Certified correlations of the spin-1 Heisenberg J₁–J₂ chain with biquadratic exchange

Each site n ∈ ℤ has a spin Sₙ of length 1 (ħ = 1), and

H = Σₙ [Sₙ·Sₙ₊₁ − Sₙ·Sₙ₊₂ + 0.5 (Sₙ·Sₙ₊₁)² − 0.5 (Sₙ·Sₙ₊₂)²].

Bound the mean of O = (Sₙ·Sₙ₊₁)², averaged over n, in every ground state, and then other correlations.

Bounds are rounded outwards (lower ones down, upper ones up). Widths come from the printed bounds.

The spectrum of O runs from 1 to 4. A matrix-product state of bond dimension χ = 48 has energy at most U = −1.6181 per site. A ground state of H is a trial state for H + tΣₙO, so if that operator's energy is at least L(t), then t⟨O⟩ ≥ L(t) − U.

For t = 0.25, that operator is the sum of the translates of

K = 0.25 S₁·S₂ + 0.5 S₂·S₃ + 0.25 S₃·S₄ − 0.5 S₁·S₃ − 0.5 S₂·S₄ + 0.15 (S₁·S₂)² + 0.45 (S₂·S₃)² + 0.15 (S₃·S₄)² − 0.25 (S₁·S₃)² − 0.25 (S₂·S₄)².

The lowest sectors of K begin at −1.156 for total spin 0, −1.144 for 1 and −1.193 for 2. The lowest is a root of 800λ⁴ − 1440λ³ − 762λ² + 1932λ − 675. So ⟨O⟩ ≥ (−1.193 + 1.6181)/0.25 ≥ 1.700.

For t = −1, take

K = 0.5 S₁·S₂ + 0.5 S₂·S₃ − S₁·S₃ − 0.25 (S₁·S₂)² − 0.25 (S₂·S₃)² − 0.5 (S₁·S₃)².

For total spin 1, with S₁ + S₂ of length 0, 1 or 2, the matrix is [[−3, 11√3/12, −√5/4], [11√3/12, −2, √15/6], [−√5/4, √15/6, −1]]. The sectors of K begin at −1 for total spin 0, −(5 + √14)/2 ≈ −4.371 for 1, −2.5 for 2 and −1 for 3. So ⟨O⟩ ≤ (−4.371 + 1.6181)/(−1) ≤ 2.753.

Averaged over translations, any state's density matrix on S₁…S₆ has equal marginals on its first and last five spins. Minimizing the energy over all such matrices, at round values of t picked with hindsight from the optimization below, gives:

t | L(t) | ⟨O⟩
−1 | −4.165 | ≤ 2.547
−0.5 | −2.878 | ≤ 2.520
−0.2 | −2.1419 | ≤ 2.619
0.1 | −1.4398 | ≥ 1.783
0.2 | −1.2182 | ≥ 1.999
0.5 | −0.771 | ≥ 1.694

With t optimized for each side, and shown rounded, the interval closes as follows. Each row rests on separate certificates, which are not printed. Widths are fractions of the operator's spectral range.

cluster | L(0) | best t (lower, upper) | ⟨O⟩ | width | time
S₁S₂S₃ | −1.725 | 0.1667, −0.749 | 1.708 to 2.746 | 35% | 0.05 s
S₁…S₄ | −1.725 | 0.202, −0.749 | 1.807 to 2.746 | 31% | 0.08 s
S₁…S₅ | −1.670 | 0.2585, −0.5479 | 2.002 to 2.519 | 17% | 0.2 s
S₁…S₆ | −1.670 | 0.2427, −0.5479 | 2.004 to 2.519 | 17% | 0.4 s

Without any U, S₁…S₆ allows 1 to 2.880; with U = −1.49999 (χ = 1), 1.593 to 2.663; with U = −1.571 (χ = 2), 1.838 to 2.590; with U = −1.607 (χ = 4), 1.962 to 2.539.

The same method bounds other means. The last two columns, from the density matrix that gives L(0) and from the trial state, are uncertified.

operator | spectral range | proved on S₁…S₆ | width | at L(0) | trial state
Sₙ·Sₙ₊₁ | 3 | −1.427 to −1.166 | 8.7% | −1.355 | −1.253
Sₙ·Sₙ₊₂ | 3 | 0.815 to 1 | 6.2% | 0.961 | 0.942
(Sₙ·Sₙ₊₁)² | 3 | 2.004 to 2.519 | 17% | 2.321 | 2.178
(Sₙ·Sₙ₊₂)² | 3 | 1 to 1.142 | 4.7% | 1.027 | 1.024
Sₙ·Sₙ₊₃ | 3 | −1.458 to −0.877 | 19% | −1.213 | −1.022
Sₙ·Sₙ₊₄ | 3 | 0.727 to 1 | 9.1% | 0.961 | 0.891

These averages over n have consequences. The spins Sₙ and Sₙ₊₁ are entangled for at least some n, as −1.166 < −1, the limit for separable states.